Ten spin-polarized fermions on Haldane's sphere at 2l = 26 with Gaussian repulsion in graphene's n = 1 level

N = 10 spin-polarized fermions share the 27 orbitals of one Landau level on a sphere, a finite shell with l = 13. That is one flux quantum below the value 2l = (5/2) N + 2 of the conjugate Read–Rezayi ν = 2/5 state. With n_m the number of pairs of angular momentum 2l − m (m odd), and Haldane's pseudopotentials V_m as coefficients,
H = 0.454 n₁ + 0.26 n₃ + 0.149 n₅ + 0.086 n₇ + 0.051 n₉ + 0.031 n₁₁ + 0.019 n₁₃ + 0.012 n₁₅ + 0.008 n₁₇ + 0.006 n₁₉ + 0.005 n₂₁ + 0.004 n₂₃ + 0.003 n₂₅.
These are the rounded values for exp(−r²/8) in graphene's n = 1 level (equal parts of n = 0 and n = 1), with r the chord in magnetic lengths ℓ and radius √(25/2). There is no neutralizing background. Bound the ground-state energy E.

Bounds are rounded outwards (lower ones down, upper ones up), and the certificate's constant down. Gaps come from the printed numbers, and the shares of the excess are rounded to sum to 100%.

The 13 numbers n_m ≥ 0 sum to 45. Spread evenly over the pair states they give 6.283, the mean energy of all 8,436,285 states. The occupations 110000000011111100000000011 of the L_z orbitals give E ≤ 5.149. An unrestricted determinant (0.4 s) gives E ≤ 4.988. The best vector in 165,821 occupation states (14 s) gives E ≤ 4.749. Gaps to the best upper bound are given as shares of the 1.534 gained below that mean.

Minimizing ⟨H⟩ over mean n_m, under conditions that every state obeys, bounds E from below. The rank-k density multipole has the square G_k = 10 + 2 Σ R_k(m) n_m ≥ 0, where the 6j symbol in R_k(m) = 27(−1)^m{13 13 26−m; 13 13 k} makes it a polynomial in x = (26 − m)(27 − m)/364 − 1: R₁ = x, R₂ = (1092 x² + 3 x − 364)/725.
With G₁ alone, the minimum 2.668 has n₇ = 395/37 and n₉ ≈ 34.32, where R₁ ≈ 0.044, −0.159 and G₁ = 0. Dually, with rounded multipliers, every V_m ≥ 0.0784 + 0.1722 R₁, and Σ R_k n_m ≥ −5, so E ≥ 45·0.0784 − 5·0.1722 ≥ 2.667.
With G₁ and G₂ alone, the minimum 4.098 has n₅ ≈ 17.47, n₇ ≈ 17.02 and n₂₅ ≈ 10.51, where R₂ ≈ −0.392, −0.499, 0.984 and G₁ = G₂ = 0. Dually, again with rounded multipliers, every V_m ≥ 0.1282 + 0.2297 R₁ + 0.1049 R₂, so E ≥ 45·0.1282 − 5·0.3346 ≥ 4.096.
With G₁, …, G₃ alone, the minimum 4.566 has n₃ ≈ 4.98, n₅ ≈ 20.55, n₁₅ ≈ 13.45 and n₁₇ ≈ 6.02, where R₃ ≈ −0.433, −0.364, 0.314, 0.068 and G₁ = G₂ = G₃ = 0.
With G₁, …, G₄ alone, the minimum 4.586 has n₃ ≈ 6.82, n₅ ≈ 15.21, n₇ ≈ 3.89, n₁₅ ≈ 17.35 and n₂₅ ≈ 1.74, where R₄ ≈ −0.338, 0.111, 0.370, −0.430, 0.945 and G₁ = G₂ = G₃ = G₄ = 0.
Each row gives the bound, and the multipole that its minimum violates most, both from unrounded n_m.
conditions | E ≥ | gap | worst multipole | time
G_k, k ≤ 1 | 2.668 | 136% | G₂ = −33 | <1 ms
G_k, k ≤ 2 | 4.098 | 42% | G₃ = −26 | <1 ms
G_k, k ≤ 3 | 4.566 | 12% | G₄ = −4.6 | <1 ms
G_k, k ≤ 4 | 4.586 | 11% | G₇ = −7.7 | <1 ms
G_k, k ≤ 5 | 4.586 | 11% | G₇ = −7.7 | 2 ms
G_k, k ≤ 6 | 4.586 | 11% | G₇ = −7.7 | 2 ms
G_k, k ≤ 8 | 4.587 | 11% | G₁₅ = −0.63 | 3 ms
G_k, k ≤ 10 | 4.587 | 11% | G₁₅ = −0.63 | 4 ms
G_k, k ≤ 12 | 4.587 | 11% | G₁₅ = −0.63 | 6 ms
G_k, k ≤ 16 | 4.587 | 11% | G₂₄ = −0.62 | 20 ms
G_k, k ≤ 20 | 4.587 | 11% | G₂₄ = −0.62 | 10 ms
G_k, k ≤ 26 | 4.587 | 11% | all ≥ 0 | 10 ms
Onsager's choice, subtracting the potential's own multipole expansion, gives 4.559 (gap 12%).

A rounded certificate for the full linear program subtracts
0.1393 G₁ + 0.0841 G₂ + 0.0266 G₃ + 0.0042 G₄ + 0.0004 G₁₅
from H, leaving the constant −2.54600 and pair energies ≥ 0.15842. So E ≥ 45·0.15842 − 2.54600 ≥ 4.582. The best trial state's excess of 0.167 over that sits, by unrounded values, in G₃ (34%), G₂ (26%), G₄ (16%) and G₁ (14%), with the other 10% in smaller terms. The unrounded certificate, which isn't printed, proves the stronger 4.587.

For cubic O, O†O + OO† has no three-body part, so it constrains the n_m too. Its positivity for O = a†a†a† (T1: 35 blocks up to 5×5, 40 ms) gives 4.588 (gap 10%). Adding O = a†a†a (T2: 39 blocks up to 13×13, 0.1 s) gives 4.675 (gap 4.8%). In all, 4.675 ≤ E ≤ 4.749, with the lower bound from the run with T2, whose own certificate isn't printed.

The mean n_m for m ≤ 19 at each optimum, and the structure factor from all the unrounded n_m (uncertified):
m | x | spread evenly | linear program | + T1, T2 | best trial
1 | 0.79 | 6.54 | 0 | 0.31 | 0.72
3 | 0.52 | 6.03 | 7.69 | 9.35 | 9.30
5 | 0.27 | 5.51 | 11.74 | 8.17 | 7.37
7 | 0.04 | 5.00 | 7.66 | 5.24 | 4.84
9 | −0.16 | 4.49 | 0 | 3.39 | 4.00
11 | −0.34 | 3.97 | 0 | 3.09 | 3.98
13 | −0.50 | 3.46 | 0 | 3.59 | 3.84
15 | −0.64 | 2.95 | 9.72 | 3.85 | 3.38
17 | −0.75 | 2.44 | 7.72 | 3.40 | 2.74
19 | −0.85 | 1.92 | 0 | 2.42 | 2.07
G_k/10 for k = 1, …, 12, linear program: 0, 0, 0, 0, 3.05, 1.10, 0.09, 1.84, 0.55, 0.89, 1.14, 0.12.
+ T1, T2: 0.00, 0.03, 0.13, 0.52, 1.72, 1.36, 1.18, 1.04, 0.85, 0.71, 0.59, 0.51.
Best trial: 0.02, 0.05, 0.21, 0.65, 1.35, 1.46, 1.21, 0.99, 0.83, 0.69, 0.58, 0.50.

Adding ⟨H⟩ ≤ 4.749 and extremizing each quantity proves that every ground state has ⟨n₁⟩ ≤ 2.73, 3.33 ≤ ⟨n₃⟩ ≤ 12.75, 5.61 ≤ ⟨G₆⟩ ≤ 26.83 and G₁ ≤ 0.535. As L(L + 1) = 182 G₁, its angular momentum is L ≤ 9, out of a possible 85.